A one-dimensional cluster A₃BC with contact forces

The real line holds three bosons A of mass 2, one particle B of mass 1 and one particle C of mass 2. H = Σpᵢ²/2mᵢ + Σgᵢⱼδ(xᵢ − xⱼ) over ten pairs (ħ = 1), where g(AA) = −4, g(AB) = −1, g(AC) = 0 and g(BC) = −1. Is A₃BC stable, and where is the bottom E of its spectrum?

Decimal bounds, including those on the margin of stability, are rounded outwards (lower ones down, upper ones up). Percentages come from the printed bounds.

A pair of reduced mass μ has the cusp exp(−κ|x|), with κ = −μg: κ(AA) = 4 × 1 = 4, κ(AB) = 1 × 2/3 = 2/3, κ(AC) = 0 × 1 = 0 and κ(BC) = 1 × 2/3 = 2/3. So A₂ is bound at −½ × 4 × 4 = −8, AB is bound at −½ × 2/3 × 1 = −1/3 and BC is bound at −½ × 2/3 × 1 = −1/3.

Hall–Post: the internal kinetic energy is the sum of the pairs' relative ones with weights (mᵢ + mⱼ)/9, and each weight divides that pair's energy. That gives E ≥ −3 × 8/(4/9) − 3 × (1/3)/(1/3) − (1/3)/(1/3) = −58.

Barta: E is at least the least Hψ/ψ of any positive ψ. The product ψ of the ten cusps cancels every δ, and decays in each gap at the rate a = Σκ of the pairs spanning it. With vᵢ = −∂ᵢ ln ψ/mᵢ, the ten orderings up to reflection have
ordering | a | v | Hψ/ψ = −Σ½mv² | probability
AAABC | 26/3, 28/3, 2, 2/3 | −13/3, −1/3, 11/3, 4/3, 1/3 | −100/3 | 13/32
AAACB | 26/3, 28/3, 2, 8/3 | −13/3, −1/3, 11/3, −1/3, 8/3 | −36 | 13/128
AABAC | 26/3, 28/3, 28/3, 2/3 | −13/3, −1/3, 0, 13/3, 1/3 | −340/9 | 39/448
AABCA | 26/3, 28/3, 28/3, 26/3 | −13/3, −1/3, 0, 1/3, 13/3 | −340/9 | 3/448
AACAB | 26/3, 28/3, 10, 8/3 | −13/3, −1/3, −1/3, 11/3, 8/3 | −36 | 13/640
AACBA | 26/3, 28/3, 10, 26/3 | −13/3, −1/3, −1/3, 4/3, 13/3 | −116/3 | 1/160
ABAAC | 26/3, 10, 28/3, 2/3 | −13/3, −4/3, 1/3, 13/3, 1/3 | −116/3 | 13/160
ABACA | 26/3, 10, 28/3, 26/3 | −13/3, −4/3, 1/3, 1/3, 13/3 | −116/3 | 1/160
ACAAB | 26/3, 28/3, 10, 8/3 | −13/3, −1/3, −1/3, 11/3, 8/3 | −36 | 13/640
BAAAC | 8/3, 10, 28/3, 2/3 | −8/3, −11/3, 1/3, 13/3, 1/3 | −36 | 169/640
The least value, in AACBA, ABAAC and ABACA, proves E ≥ −116/3 ≥ −38.6667. The probabilities go as 1/Πa, and averaging gives E ≤ −106/3 ≤ −35.3333.

The v need not be a gradient. Squaring ∂ᵢ + mᵢvᵢ proves E ≥ −max Σ½mv² whenever the separation speeds of two neighbours, before and after their exchange, add up to at least −2g: 8 for AA, 2 for AB, 0 for AC and 2 for BC. The optimum rounds to this, with v reversed and negated in mirror images.
ordering | v | Σ½mv²
AAABC | −4.61, −0.61, 3.39, 1.82, 0.94 | 35.6561
AAACB | −4.32, −0.32, 3.68, −0.33, 2.55 | 35.66735
AABAC | −4.36, −0.36, 0.46, 4.03, 0.48 | 35.7163
AABCA | −4.31, −0.31, 0.05, 0.53, 4.08 | 35.60075
AACAB | −4.31, −0.31, −0.38, 3.63, 2.72 | 35.6927
AACBA | −4.21, −0.21, −0.3, 1.22, 4.13 | 35.6593
ABAAC | −4.21, −1.04, 0.14, 4.14, 0.45 | 35.6266
ABACA | −4.2, −1.31, 0.33, 0.42, 4.11 | 35.67545
ACAAB | −4.27, −0.42, −0.35, 3.65, 2.76 | 35.6631
BAAAC | −2.55, −3.72, 0.28, 4.28, 0.43 | 35.67135
In BAAAC, for instance, BA has −1.17 + 3.17 = 2 with ABAAC, AA has 2 × 4 = 8 and AC has −3.85 + 3.85 = 0 with BAACA. Hence E ≥ −35.7163.

For an upper bound, let the rate in a gap depend freely on the two groups that it separates: a = 8.9 for A–A₂BC, 2.7 for B–A₃C, 1.1 for C–A₃B, 9.8 for A₂–ABC, 10 for AB–A₂C, 9.5 for AC–A₂B and 2.8 for BC–A₃.
ordering | probability, rounded to sum to 1 | v | Σ½mv² | contacts Σga
AAABC | 0.3047 | −4.45, −0.45, 3.5, 1.7, 0.55 | 34.00 | −35.6 − 39.2 − 2.8 − 1.1 = −78.7
AAACB | 0.1242 | −4.45, −0.45, 3.5, 0.05, 2.7 | 35.90 | −35.6 − 39.2 − 2.7 = −77.5
AABAC | 0.0898 | −4.45, −0.45, 0.3, 4.2, 0.55 | 37.99 | −35.6 − 9.8 − 9.5 = −54.9
AABCA | 0.0111 | −4.45, −0.45, 0.3, 0.3, 4.45 | 39.94 | −35.6 − 9.8 − 9.5 = −54.9
AACAB | 0.0348 | −4.45, −0.45, −0.1, 3.65, 2.7 | 36.98 | −35.6 − 2.7 = −38.3
AACBA | 0.0105 | −4.45, −0.45, −0.1, 1.1, 4.45 | 40.42 | −35.6 − 10 − 8.9 = −54.5
ABAAC | 0.0880 | −4.45, −1.1, 0.25, 4.2, 0.55 | 38.41 | −8.9 − 10 − 38 = −56.9
ABACA | 0.0109 | −4.45, −1.1, 0.25, 0.3, 4.45 | 40.36 | −8.9 − 10 = −18.9
ACAAB | 0.0359 | −4.45, −0.3, −0.25, 3.65, 2.7 | 36.92 | −40 − 2.7 = −42.7
BAAAC | 0.2901 | −2.7, −3.65, 0.25, 4.2, 0.55 | 34.97 | −2.7 − 40 − 38 = −80.7
The unrounded entries give E ≤ −35.5321, and sums of 3, 8 and 24 such functions, with identical particles told apart and then symmetrized, give −35.5455, −35.5641 and −35.5704 (1.9 s).

Against E ≤ −35.5704, relative gaps are 63% for Hall–Post, 8.7% for Barta and 0.27% for the unrounded v, whose bound is −35.6667 (20 ms). Uncertified, the optimum's multipliers (and the trial state) give probability 0.313 (0.300) to BAAAC, 0.231 (0.286) to AAABC and 0.170 (0.131) to AAACB, the trial state's three likeliest orderings, while ⟨δ⟩ is 5.38 (5.38) for AA, 1.88 (1.87) for AB, 0.77 (0.85) for AC and 1.07 (0.92) for BC.

The same bound on the fragments gives thresholds of at least −35.0546 for C + A₃B, −97/3 for BC + A₃, at least −32.0001 for B + A₃C, at least −9.8853 for A + A₂BC, at least −9.3509 for AC + A₂B, at least −8.7640 for A₂ + ABC and at least −8.3335 for AB + A₂C. So A₃BC is stable, by at least 0.5158, or about 1.5% of |E|.